Effective mass along ∇y from the ground state's density, in a rectangular lattice with plane group p2mm

In the infinite continuum, H = −∇² + (∇²√ρ)/√ρ has ground state √ρ, where

ρ = 1 + 0.25 C₁ − 0.2 C₂ − 0.15 C₃
C₁ = cos x
C₂ = cos x cos y
C₃ = cos 2x

The coordinates are the phases of the reciprocal basis vectors, in which ∇² = ∂x² + 1.5∂y². For small k along ∇y the lowest band is φ|k|². Bound φ = m/m*, which is also a mean-field condensate's superfluid fraction at this density.

Bounds are rounded outwards (lower ones down, upper ones up). Percentages come from the printed numbers.

For periodic u, the state √ρ exp(iκ(y + u)) has energy κ²J, where J = ⟨ρ|∇(y + u)|²⟩ is a mean over the cell. The best u is exact to order κ², so φ = min J/1.5. Subdivision and a term-by-term estimate prove 0.4 ≤ ρ ≤ 1.32, so φ ≥ 0.4. By Cauchy–Schwarz, any conserved current also gives a lower bound. A uniform one gives φ ≥ 1/⟨1/ρ⟩ ≥ 0.92, and straight streamlines (Leggett) the mean of each line's harmonic mean, φ ≥ 0.98. At fixed y, ρ averages to 1, so no u(y) improves on φ ≤ 1.

Any u has a residual r = ∇·ρ∇(y + u), and correcting it would lower J by exactly ⟨r (−∇·ρ∇)⁻¹ r⟩. Replacing ρ there by its extremes puts the minimum between J − R/0.4 and J − R/1.32, where R = ⟨r (−∇²)⁻¹ r⟩. These six waves are needed, with −∇²f = tf:

wave | t | mean square
f₁ = cos x sin y | 2.5 | 1/4
f₂ = sin y | 1.5 | 1/2
f₃ = cos 2x sin y | 5.5 | 1/4
f₄ = sin 2y | 6 | 1/2
f₅ = cos 2x sin 2y | 10 | 1/4
f₆ = cos 3x sin y | 10.5 | 1/4

∇y·∇C₁ = 0, ∇y·∇C₂ = −1.5 f₁ and ∇y·∇C₃ = 0. So u = 0 has r = 0.3 f₁ and R = 0.3²×(1/4)/2.5 ≈ 0.009000, giving 0.9850 ≤ φ ≤ 0.9955. Next vary u in f₁.

−∇·(C₁∇f₁) = (3/4) f₂ + (7/4) f₃
−∇·(C₂∇f₁) = (3/4) f₄ + (5/4) f₅
−∇·(C₃∇f₁) = (1/4) f₁ + (9/4) f₆

With coefficient c₁, J = 1.5 − 0.15 c₁ + 0.615625 c₁². Near its minimum, u = 0.12 f₁ has J ≈ 1.490865 and
r = 0.0045 f₁ − 0.0225 f₂ − 0.0525 f₃ + 0.018 f₄ + 0.03 f₅ + 0.0405 f₆.
Then R ≈ 0.000385 (its largest parts being 44% from f₂, 33% from f₃ and 10% from f₆), so 0.99326 ≤ φ ≤ 0.99372. The best u has the symmetry of ∇y·∇ρ, and all such waves up to a cutoff give:

symmetrized waves in u | J/1.5 ≤ | φ ≥ | φ ≤ | width/(1 − φ) | time
2 with t ≤ 2.5 | 0.99380 | 0.99337 | 0.99367 | 4.7% | 0.9 ms
5 with t ≤ 7 | 0.99367 | 0.99349 | 0.99362 | 2.0% | 0.6 ms
12 with t ≤ 17.5 | 0.9935850 | 0.9935806 | 0.9935837 | 0.048% | 0.6 ms
27 with t ≤ 41.5 | 0.99358287 | 0.99358273 | 0.99358283 | 0.0016% | 0.6 ms

So 1.00645861 ≤ m*/m ≤ 1.00645872. Second order in ρ − 1 gives 1 − 0.009000/1.5, which is provably too high, by about 6.5% of 1 − φ. Along ∇x, φ lies in [0.94199, 0.94200], so that direction is heavier.

Changing the modulation gives:

ρ | second order | certified φ
1 + 0.125 C₁ − 0.1 C₂ − 0.075 C₃ | 0.99850 | [0.99847, 0.99848]
1 − 0.125 C₁ + 0.1 C₂ + 0.075 C₃ | 0.99850 | [0.99849, 0.99850]
1 − 0.2 C₂ − 0.15 C₃ | 0.99400 | [0.99384, 0.99385]
1 + 0.25 C₁ − 0.15 C₃ | 1 | 1
1 + 0.25 C₁ − 0.2 C₂ | 0.99400 | [0.99375, 0.99376]